Order of two Bloch levels at Γ in a body-centred tetragonal lattice with space group I4₁22

A particle in the infinite continuum has H = −∇² + V, with

V = −0.3 C₁ − 0.2 C₂
C₁ = cos x cos z + cos x sin z + cos y cos z − cos y sin z
C₂ = cos(2x + y) cos z − cos(2x − y) sin z + cos(x + 2y) cos z + cos(x − 2y) sin z

The coordinates are the phases bᵢ·r of the conventional cell's reciprocal basis, so ∇² = ∂x² + ∂y² + 1.5∂z², with energies in units of ħ²b₁²/2m. Reciprocal vectors G = (h, j, l) have integer entries with h + j + l even, and |G|² = h² + j² + 1.5l².

At Bloch vector k = (0, 0, 0), sector A is odd under (x, y, z) → (−x, −y, z) and (−x, y + π, −z + π/2). Sector B is odd under (−x, y + π, −z + π/2) and (y, −x + π, z + π/2). Bound their lowest levels, E_A and E_B, and Δ = E_B − E_A.

Bounds are rounded outwards (lower ones down, upper ones up). Percentages and bounds on Δ come from the printed numbers.

Term by term V ≥ −(0.3×4 + 0.2×4) = −2, and subdividing the cell proves V ≥ v = −1.01.

Sector A has symmetrized waves of kinetic energy 2, 2.5, 2.5, …, of which 22 are needed.

function | kinetic energy t | mean square
f₁ = cos x sin y | 2 | 1/4
f₂ = sin x cos z + sin x sin z | 2.5 | 1/2
f₃ = sin y cos z + sin y sin z | 2.5 | 1/2
f₄ = sin 2x | 4 | 1/2
f₅ = sin(2x + y) sin z − sin(2x − y) cos z | 6.5 | 1/2
f₆ = sin(2x + y) cos z − sin(2x − y) sin z | 6.5 | 1/2
f₇ = sin(x + 2y) sin z + sin(x − 2y) cos z | 6.5 | 1/2
f₈ = sin(x + 2y) cos z + sin(x − 2y) sin z | 6.5 | 1/2
f₉ = sin 2x cos 2y | 8 | 1/4
f₁₀ = cos x sin y sin 2z | 8 | 1/8
f₁₁ = sin x cos y cos 2z | 8 | 1/8
f₁₂ = sin 2x sin 2z | 10 | 1/4
f₁₃ = cos x sin 3y | 10 | 1/4
f₁₄ = sin 2y cos 2z | 10 | 1/4
f₁₅ = sin 3x cos z + sin 3x sin z | 10.5 | 1/2
f₁₆ = sin 3y cos z + sin 3y sin z | 10.5 | 1/2
f₁₇ = sin 2x cos 2y sin 2z | 14 | 1/8
f₁₈ = cos 2x sin 2y cos 2z | 14 | 1/8
f₁₉ = sin(3x + 2y) cos z + sin(3x − 2y) sin z | 14.5 | 1/2
f₂₀ = sin(2x + 3y) cos z − sin(2x − 3y) sin z | 14.5 | 1/2
f₂₁ = cos x sin 3y sin 2z | 16 | 1/8
f₂₂ = sin x cos 3y cos 2z | 16 | 1/8

C₁f₁ = (1/2) f₃ + (1/4) f₅ + (1/4) f₆ − (1/4) f₇ + (1/4) f₈
C₂f₁ = −(1/4) f₂ − (1/4) f₃ − (1/4) f₆ + (1/4) f₈ − (1/4) f₁₅ + (1/4) f₁₆ + (1/4) f₁₉ + (1/4) f₂₀
Vf₁ = 0.05 f₂ − 0.1 f₃ − 0.075 f₅ − 0.025 f₆ + 0.075 f₇ − 0.125 f₈ + 0.05 f₁₅ − 0.05 f₁₆ − 0.05 f₁₉ − 0.05 f₂₀
C₁f₃ = f₁ + f₁₀ + (1/2) f₁₄
C₂f₃ = −(1/2) f₁ − (1/2) f₄ + (1/2) f₉ − (1/2) f₁₀ − (1/2) f₁₁ − (1/2) f₁₂ + (1/2) f₁₃ + (1/2) f₁₇ + (1/2) f₁₈ + (1/2) f₂₁ + (1/2) f₂₂
Vf₃ = −0.2 f₁ + 0.1 f₄ − 0.1 f₉ − 0.2 f₁₀ + 0.1 f₁₁ + 0.1 f₁₂ − 0.1 f₁₃ − 0.15 f₁₄ − 0.1 f₁₇ − 0.1 f₁₈ − 0.1 f₂₁ − 0.1 f₂₂

So f₁ has energy θ = 2, and squared couplings (after normalization) w₂ = 0.05²×2 = 0.005, w₃ = 0.1²×2 = 0.02, w₅ = 0.075²×2 = 0.01125, w₆ = 0.025²×2 = 0.00125, w₇ = 0.075²×2 = 0.01125, w₈ = 0.125²×2 = 0.03125, w₁₅ = 0.05²×2 = 0.005, w₁₆ = 0.05²×2 = 0.005, w₁₉ = 0.05²×2 = 0.005 and w₂₀ = 0.05²×2 = 0.005. Orthogonal to f₁ and f₃, H ≥ t + v ≥ 2.5 − 1.01 = 1.49. So E = 1.479 is a lower bound if the Schur complement of H − E on f₁ and f₃ is nonnegative. Each other function lowers that by at most the product of its couplings over t + v − E, which leaves 1/4 × [[a, b], [b, c]], with
a = 0.521 − 0.005/0.011 − 0.055/4.011 − 0.01/8.011 − 0.01/12.011 ≥ 0.0506
c = 2.042 − 0.02/1.511 − 0.035/5.511 − 0.0425/7.511 − 0.01/11.511 − 0.01/13.511 ≥ 2.0151
b = −0.2
As a > 0 and ac ≥ b², E_A ≥ 1.479. From above, f₁ + u f₃ has energy (2 − 0.4 u + 5 u²)/(1 + 2 u²), and u = 0.19 gives E_A ≤ 1.963.

Sector B starts at t = 2, 2.5, 6, …, of which 14 are needed.

function | t | mean square
g₁ = cos x cos y | 2 | 1/4
g₂ = cos x cos z − cos x sin z + cos y cos z + cos y sin z | 2.5 | 1
g₃ = cos 2z | 6 | 1/2
g₄ = cos(2x + y) cos z + cos(2x − y) sin z + cos(x + 2y) cos z − cos(x − 2y) sin z | 6.5 | 1
g₅ = cos(2x + y) sin z + cos(2x − y) cos z − cos(x + 2y) sin z + cos(x − 2y) cos z | 6.5 | 1
g₆ = sin 2x sin 2y | 8 | 1/4
g₇ = sin x sin y cos 2z | 8 | 1/8
g₈ = cos 3x cos y + cos x cos 3y | 10 | 1/2
g₉ = cos 2x cos 2z + cos 2y cos 2z | 10 | 1/2
g₁₀ = cos 3x cos z − cos 3x sin z + cos 3y cos z + cos 3y sin z | 10.5 | 1
g₁₁ = cos 2x cos 2y cos 2z | 14 | 1/8
g₁₂ = cos(3x + 2y) cos z − cos(3x − 2y) sin z + cos(2x + 3y) cos z + cos(2x − 3y) sin z | 14.5 | 1
g₁₃ = sin 3x sin y cos 2z + sin x sin 3y cos 2z | 16 | 1/4
g₁₄ = cos 3x cos y sin 2z − cos x cos 3y sin 2z | 16 | 1/4

C₁g₁ = (1/2) g₂ + (1/4) g₄ + (1/4) g₅
C₂g₁ = (1/4) g₂ + (1/4) g₄ + (1/4) g₁₀ + (1/4) g₁₂
Vg₁ = −0.2 g₂ − 0.125 g₄ − 0.075 g₅ − 0.05 g₁₀ − 0.05 g₁₂
C₁g₂ = 2 g₁ + g₃ + (1/2) g₉
C₂g₂ = g₁ − g₆ − g₇ + (1/2) g₈ + (1/2) g₉ + g₁₁ − (1/2) g₁₃ − (1/2) g₁₄
Vg₂ = −0.8 g₁ − 0.3 g₃ + 0.2 g₆ + 0.2 g₇ − 0.1 g₈ − 0.25 g₉ − 0.2 g₁₁ + 0.1 g₁₃ + 0.1 g₁₄

Here θ = 2, and w₂ = 0.2²×4 = 0.16, w₄ = 0.125²×4 = 0.0625, w₅ = 0.075²×4 = 0.0225, w₁₀ = 0.05²×4 = 0.01 and w₁₂ = 0.05²×4 = 0.01. Keeping g₁ and g₂, with E = 1.753 below 6 − 1.01:
a = 0.247 − 0.085/3.737 − 0.01/7.737 − 0.01/11.737 ≥ 0.2221
c = 2.988 − 0.18/3.237 − 0.06/5.237 − 0.145/7.237 − 0.02/11.237 − 0.02/13.237 ≥ 2.8976
b = −0.8
As a > 0 and ac ≥ b², E_B ≥ 1.753. From above, g₁ + u g₂ has energy (2 − 1.6 u + 10 u²)/(1 + 4 u²), and u = 0.28 gives E_B ≤ 1.779.

So far −0.21 ≤ Δ ≤ 0.3, which leaves the order open. Now let P project on a sector's n functions of least kinetic energy, listed above or not. Ritz's upper bound ignores the rest. Schur's lower bound keeps the couplings to them, but lowers V to −1.01 among them. Aronszajn's lowers W = V + 1.01 ≥ 0 to WP(PWP)⁻¹PW, and also bounds the second level, which Temple's inequality needs.

sector | n | Ritz (upper) | Schur | Aronszajn | Temple | (upper − best lower)/splitting | time
A | 1 | 2.00 | 1.44 | 1.46 | no bound | 298% | 4 ms
A | 3 | 1.955 | 1.935 | 1.935 | 1.804 | 11% | 4 ms
A | 8 | 1.9420 | 1.9390 | 1.9390 | 1.8977 | 1.7% | 4 ms
A | 19 | 1.94007 | 1.93925 | 1.93926 | 1.92284 | 0.45% | 5 ms
A | 43 | 1.93932209 | 1.93932109 | 1.93932109 | 1.93928081 | 0.00055% | 9 ms
B | 1 | 2.00 | 1.26 | 1.38 | 0.85 | 342% | 4 ms
B | 3 | 1.776 | 1.754 | 1.755 | 1.671 | 12% | 4 ms
B | 7 | 1.7612 | 1.7577 | 1.7577 | 1.7298 | 1.9% | 4 ms
B | 16 | 1.7580180 | 1.7580095 | 1.7580096 | 1.7578621 | 0.0046% | 4 ms
B | 39 | 1.75801002 | 1.75800993 | 1.75800993 | 1.75800744 | 5.0×10⁻⁵% | 7 ms

Hence −0.18131216 ≤ Δ ≤ −0.18131107, and B is lower. Among all the levels at this k (uncertified), E_A is shared by bands 3 and 4 and E_B is band 2.

First-order perturbation theory gives Δ = 0, missing the splitting. Second order gives 2 − 0.025/0.5 − 0.055/4.5 − 0.01/8.5 − 0.01/12.5 ≈ 1.9358 for A, which is provably too low, by about 1.9% of |Δ|. For B it gives 2 − 0.16/0.5 − 0.085/4.5 − 0.01/8.5 − 0.01/12.5 ≈ 1.6591, which is provably too low, by about 55% of |Δ|.

Against E_A ≈ 1.939321 (from a more precise calculation), at n = 8 the Ritz value, 1.941929, is 0.002608 too high and the Schur bound, 1.939046, is 0.000275 too low. The omitted part of the state has mean kinetic energy 11 and mean potential −0.2 (uncertified), where the bound assumes −1.01. Giving every omitted function the least of their kinetic energies, 8, makes the Schur bound 1.937159, which multiplies its error by 7.9. Using the floor −2 instead makes the Schur bound 1.938623, which multiplies its error by 2.5.